Temple and Schur bounds for Cu₄ as a butterfly

All 4 sites are Cu²⁺ (s = 1/2). H = Σ J Sᵢ·Sⱼ over 5 bonds (model values, cm⁻¹):
J = 20 on 1–3, 1–4, 2–4
J = −16 on 1–2
J = 15 on 2–3
Bound E(S), the lowest energy of total spin S, and find the ground state's spin.

Bounds are rounded outwards (lower ones down, upper ones up), and the terms of Schur's sum are rounded up. Errors and differences come from the printed numbers.

With S(…) summing spins, H is H₀ = −16 S₁·S₂ + 20 S(1,2)·S(3,4) plus V = −5 S₂·S₃. If S(1,2) and S(3,4) have spins a and b, H₀ has Kambe's levels ε = −18 a(a+1) − 10 b(b+1) + 10 S(S+1) + 12. Also −5 S₂·S₃ ≥ −5×(1/2)×(1/2) = −1.25.

By Weyl, a sector's nth level is at least its nth ε − 1.25; ρ is this bound for n = 2. Its first Kambe state has ⟨H⟩ = η ≥ E, where each bond of V adds J × projection factors × the dot product of the groups it joins. V's squared elements w to other states follow from 6j symbols, and only nonzero ones are listed. Temple gives E ≥ η − Σw/(ρ − η) if η < ρ. The Schur complement gives E ≥ L if L < ρ and Σ w/(ε − 1.25 − L) ≤ η − L.

S = 1, 3 multiplets: (a, b) = (1, 1) at ε = −24, (1, 0) at −4, (0, 1) at 12.
  η = −24 − 5×(1/2)×(1/2)×(−1) = −22.75, and ρ = −5.25.
  To (1, 0) at −4: w = 5²×1/8 = 3.125
  To (0, 1) at 12: w = 5²×1/8 = 3.125
  Temple: E ≥ −22.75 − 6.25/17.5 ≥ −23.108.
  Schur: L = −23.019 works, as 3.125/17.769 + 3.125/33.769 ≤ 0.1759 + 0.0926 = 0.2685 ≤ 0.269.

S = 0, 2 multiplets: (a, b) = (1, 1) at ε = −44, (0, 0) at 12.
  η = −44 − 5×(1/2)×(1/2)×(−2) = −41.5, and ρ = 10.75.
  To (0, 0) at 12: w = 5²×3/16 = 4.6875
  Temple: E ≥ −41.5 − 4.6875/52.25 ≥ −41.590.
  Schur: L = −41.59 works, as 4.6875/52.34 ≤ 0.0896 ≤ 0.09.

Diagonalization certifies −22.9927 ≤ E(1) ≤ −22.9926. Errors from that upper end, relative to η − E ≈ −22.75 + 22.9926 = 0.2426, with Schur and Ritz keeping the lowest Kambe states exactly:
  Weyl: ≥ −25.25 (931%)
  Temple: ≥ −23.108 (48%)
  1 state: ≥ −23.019 (11%), ≤ −22.75 (100%)
  2 states: ≥ −22.9956 (1.2%), ≤ −22.915 (32%)

For other spins Weyl gives E(2) ≥ 14.75 from (1, 1). So S = 0 is lowest, by between −22.9927 + 41.5 = 18.5073 and −22.9926 + 41.59 = 18.5974 cm⁻¹.